The Hartree–Fock weight in BCl₂, from energy moments

BCl₂ lies in the yz plane, with z pointing from B along the bisector of its two equal bonds. It has B–Cl = 1.74 Å and ∠ClBCl = 125°. Ĥ is the Coulomb Hamiltonian of 17 electrons (22 more are frozen) in 11 orbitals: 6a₁² 5b₂² 7a₁² 6b₂² 8a₁² 2b₁² 2a₂² 7b₂² 9a₁¹ of Hartree–Fock (ROHF) in cc-pVDZ, and the lowest 2 of the 3 virtual combinations closest to the STO-3G space. Its rounded integrals define a finite-basis problem, not the continuum one. Energies are in mEh, with totals counted from E(ROHF) = −943.713 Eh. The spin-averaged Fock levels are 6a₁ −1155 (84% on Cl), 5b₂ −1118 (88% on Cl), 7a₁ −677 (74% on Cl), 6b₂ −587 (78% on Cl), 8a₁ −529 (92% on Cl), 2b₁ −528 (86% on Cl), 2a₂ −481 (100% on Cl), 7b₂ −472 (100% on Cl), 9a₁ −141 (89% on B), 3b₁ 171 (86% on B) and 10a₁ 387 (62% on B). Percentages are uncertified weights of orbitals on sets of like atoms and, below, of vectors in excitations i → a of the ROHF determinant (only the largest are listed).

ψ is the lowest of 1391 ²A₁ states (in C₂v), with energy E₀. Bound w = |⟨Φ|ψ⟩|², for the ROHF determinant Φ, from its Lanczos coefficients a_k (diagonal) and b_k, which encode its energy moments, and a sharp floor under the second level. Bounds are rounded outwards. Widths are taken from the printed bounds; other table entries, intermediate steps and diagnostics use unrounded values.

As exceptions, (V/D)², the share of the variance and the share of the slack come from the printed numbers.

The second ²A₁ level (75% 8a₁ → 9a₁), rounded down, is β = 304. A verified Cholesky factorization of Ĥ − β plus a rank-one term proves that only ψ lies below it (this step needs the whole matrix, and is not timed below). So w is Φ's whole weight below 304. These are the heaviest excitations in ψ, each with the norm V and mean energy D of its part of ĤΦ, and the first-order weight (V/D)² (all uncertified):
excitation | coupling V | energy D | (V/D)² | weight in ψ
2b₁ → 3b₁ | 14 | 438 | 0.0010 | 0.0031
7a₁ 2b₁ → 3b₁ 10a₁ | 71 | 1360 | 0.0027 | 0.0027
7a₁² → 10a₁² | 70 | 1591 | 0.0019 | 0.0017
7a₁ 9a₁ → 3b₁² | 25 | 734 | 0.0012 | 0.0015
2b₁² → 3b₁² | 42 | 1084 | 0.0015 | 0.0014

Their V² make up 39% of the variance, b₁² = 179.75². With a₁ = 0, Cantelli's inequality gives w ≥ 304²/(304² + 179.75²) ≈ 0.740. Next, a₂ = 1599.12, so the Ritz values are 799.56 ∓ √(799.56² + 179.75²) = −19.96 and 1619.08. As E₀ is below the first, averaging (Ĥ − 1619.08)² in Φ gives w ≤ (179.75² + 1619.08²)/1639.04² ≈ 0.988 (Gauss). For the other side, the pivots of the Lanczos matrix minus β start from d₁ = −304, with d₂ = 1599.12 − 304 + 179.75²/304 = 1401.4. Closing the chain with a* = β + b₂²/d₂ = 304 + 633.31²/1401.4 = 590.2 makes β an eigenvalue, with the levels −32.7, 304 and 1918 (Gauss–Radau) and the lowest eigenvector (1, −0.1819, 0.1850). No spectrum with these moments has less weight below β (Chebyshev–Markov–Stieltjes), so w ≥ 1/(1 + 0.1819² + 0.1850²) ≈ 0.936.

Repeating this for 10 steps (22 ms to find a_k and b_k), the lowest levels also enclose E₀ (Lehmann, Ritz). The last column uses the uncertified w = 0.97763:
k | a_k | b_k | d_k | a* | E₀ ≥ | E₀ ≤ | w ≥ | w ≤ | width/(1 − w)
1 | 0 | 180 | −304 | 198 | −106.3 | 0 | 0.740 | 1 | 12
2 | 1599 | 633 | 1401 | 590 | −32.8 | −19.9 | 0.936 | 0.988 | 2.3
3 | 2208 | 1118 | 1617 | 1077 | −25.7 | −22.4 | 0.967 | 0.984 | 0.76
4 | 2729 | 1584 | 1651 | 1823 | −24.5 | −23.1 | 0.9734 | 0.9814 | 0.36
5 | 3385 | 1596 | 1563 | 1934 | −24.06 | −23.52 | 0.9757 | 0.9797 | 0.18
6 | 3775 | 1813 | 1841 | 2090 | −23.92 | −23.68 | 0.9767 | 0.9788 | 0.094
7 | 4101 | 1832 | 2011 | 1972 | −23.855 | −23.756 | 0.97723 | 0.97821 | 0.044
8 | 3107 | 1181 | 1135 | 1533 | −23.834 | −23.798 | 0.97744 | 0.97784 | 0.018
9 | 3240 | 1846 | 1707 | 2299 | −23.826 | −23.809 | 0.97752 | 0.97773 | 0.0094
10 | 4245 | 1572 | 1945 | 1574 | −23.8210 | −23.8150 | 0.977581 | 0.977663 | 0.0037

At k = 3, 63% of the slack is in the lower bound, whose spectrum puts 0.021 at 304. The true second level has 9.1×10⁻⁵, and the heaviest excited levels have 0.0046 at 346 (58% 2b₁ → 3b₁), 0.0013 at 752 (29% 7a₁ → 10a₁) and 0.0011 at 1284 (43% 7a₁² → 9a₁ 10a₁), uncertified. Lowering β to 140 or 42 would leave w ≥ 0.930 or 0.745. Knowing E₀ = −23.82 would give Eckart's w ≥ 304/327.82 ≈ 0.927, and Gordon's w ≤ 1/(1 + (23.82/179.75)²) ≈ 0.983, and then [0.9717, 0.9798] at k = 2, [0.9761, 0.9786] at k = 3 and [0.97702, 0.97798] at k = 4.

Varying B–Cl, with new orbitals each time:
B–Cl | b₁ | a₂ | b₂ | β | w ≥ (Cantelli) | w at k = 2 | w later | heaviest excitation
1.50 Å | 195 | 1929 | 716 | 373 | 0.784 | [0.952, 0.991] | [0.9802, 0.9850] at k = 4 | 0.21% 2b₁ → 3b₁
1.74 Å | 180 | 1599 | 633 | 304 | 0.740 | [0.936, 0.988] | [0.9757, 0.9797] at k = 5 | 0.31% 2b₁ → 3b₁
2.00 Å | 167 | 1263 | 586 | 199 | 0.588 | [0.873, 0.984] | [0.9641, 0.9674] at k = 7 | 0.39% 2b₁ → 3b₁
2.30 Å | 160 | 928 | 539 | 86 | 0.223 | [0.599, 0.973] | [0.9306, 0.9354] at k = 10 | 1.6% 7a₁ → 10a₁
2.80 Å | 154 | 583 | 237 | −10 | none | [0.151, 0.943] | [0.9027, 0.9068] at k = 15 | 2.2% 7a₁² → 3b₁²

So w falls at each step from 1.50 Å to 2.80 Å.